Temple and Schur bounds for Mn₂Fe₂ as a cubane

Sites 1, 3 are Mn³⁺ (s = 2); sites 2, 4 are Fe³⁺ (s = 5/2). H = Σ J Sᵢ·Sⱼ over 6 bonds (model values, cm⁻¹):
J = 40 on 2–3
J = 34 on 1–2
J = 30 on 1–4, 2–4, 3–4
J = −8 on 1–3
Bound E(S), the lowest energy of total spin S, and find the ground state's spin.

Bounds are rounded outwards (lower ones down, upper ones up), and the squared elements w and the terms of Schur's sum are rounded up. Errors and differences come from the printed numbers.

With S(…) summing spins, H is H₀ = −8 S₁·S₃ + 34 S(1,3)·S₂ + 30 S(1,2,3)·S₄ plus V = 6 S₂·S₃. If S(1,3) and S(1,2,3) have spins a and b, H₀ has Kambe's levels ε = −21 a(a+1) + 2 b(b+1) + 15 S(S+1) − 232. Also 6 S₂·S₃ ≥ −6×2×(5/2 + 1) = −42.

By Weyl, a sector's nth level is at least its nth ε − 42; ρ is this bound for n = 2. Its first Kambe state has ⟨H⟩ = η ≥ E, where each bond of V adds J × projection factors × the dot product of the groups it joins. V's squared elements w to other states follow from 6j symbols, and only nonzero ones are listed. Temple gives E ≥ η − Σw/(ρ − η) if η < ρ. The Schur complement gives E ≥ L if L < ρ and Σ w/(ε − 42 − L) ≤ η − L.

S = 0, 5 multiplets: (a, b) = (4, 5/2) at ε = −634.5, (3, 5/2) at −466.5, (2, 5/2) at −340.5, (1, 5/2) at −256.5, …
  η = −634.5 + 6×(1/2)×(−10) = −664.5, and ρ = −508.5.
  To (3, 5/2) at −466.5: w = 6²×20/7 < 102.9
  Temple: E ≥ −664.5 − 102.9/156 ≥ −665.160.
  Schur: L = −665.157 works, as 102.9/156.657 ≤ 0.6569 ≤ 0.657.

S = 1, 13 multiplets: (a, b) = (4, 3/2) at ε = −614.5, (4, 5/2) at −604.5, (4, 7/2) at −590.5, (3, 3/2) at −446.5, …
  η = −614.5 + 6×(1/2)×(−25/2) = −652, and ρ = −646.5.
  To (3, 3/2) at −446.5: w = 6²×135/112 < 43.393
  Temple: E ≥ −652 − 43.393/5.5 ≥ −659.890, worse than Weyl's −656.5.
  Schur: L = −652.265 works, as 43.393/163.765 ≤ 0.26498 ≤ 0.265.

Diagonalization certifies −665.07214 ≤ E(0) ≤ −665.07213. Errors from that upper end, relative to η − E ≈ −664.5 + 665.07213 = 0.57213, with Schur and Ritz keeping the lowest Kambe states exactly:
  Weyl: ≥ −676.5 (1997%)
  Temple: ≥ −665.160 (15%)
  1 state: ≥ −665.157 (15%), ≤ −664.5 (100%)
  2 states: ≥ −665.07243 (0.052%), ≤ −665.0696 (0.44%)
  3 states: ≥ −665.07214 (<0.01%), ≤ −665.07212 (<0.01%)
Second-order perturbation theory, −664.5 − 102.9/168 ≈ −665.113, is too low by 7.1% of η − E.

For other spins Weyl gives E(2) ≥ −596.5 from (4, 3/2), E(3) ≥ −506.5 from (4, 3/2), E(4) ≥ −386.5 from (4, 3/2), and no less for the rest. So S = 0 is lowest, by between −652.265 + 665.07213 = 12.80713 and −652 + 665.07214 = 13.07214 cm⁻¹.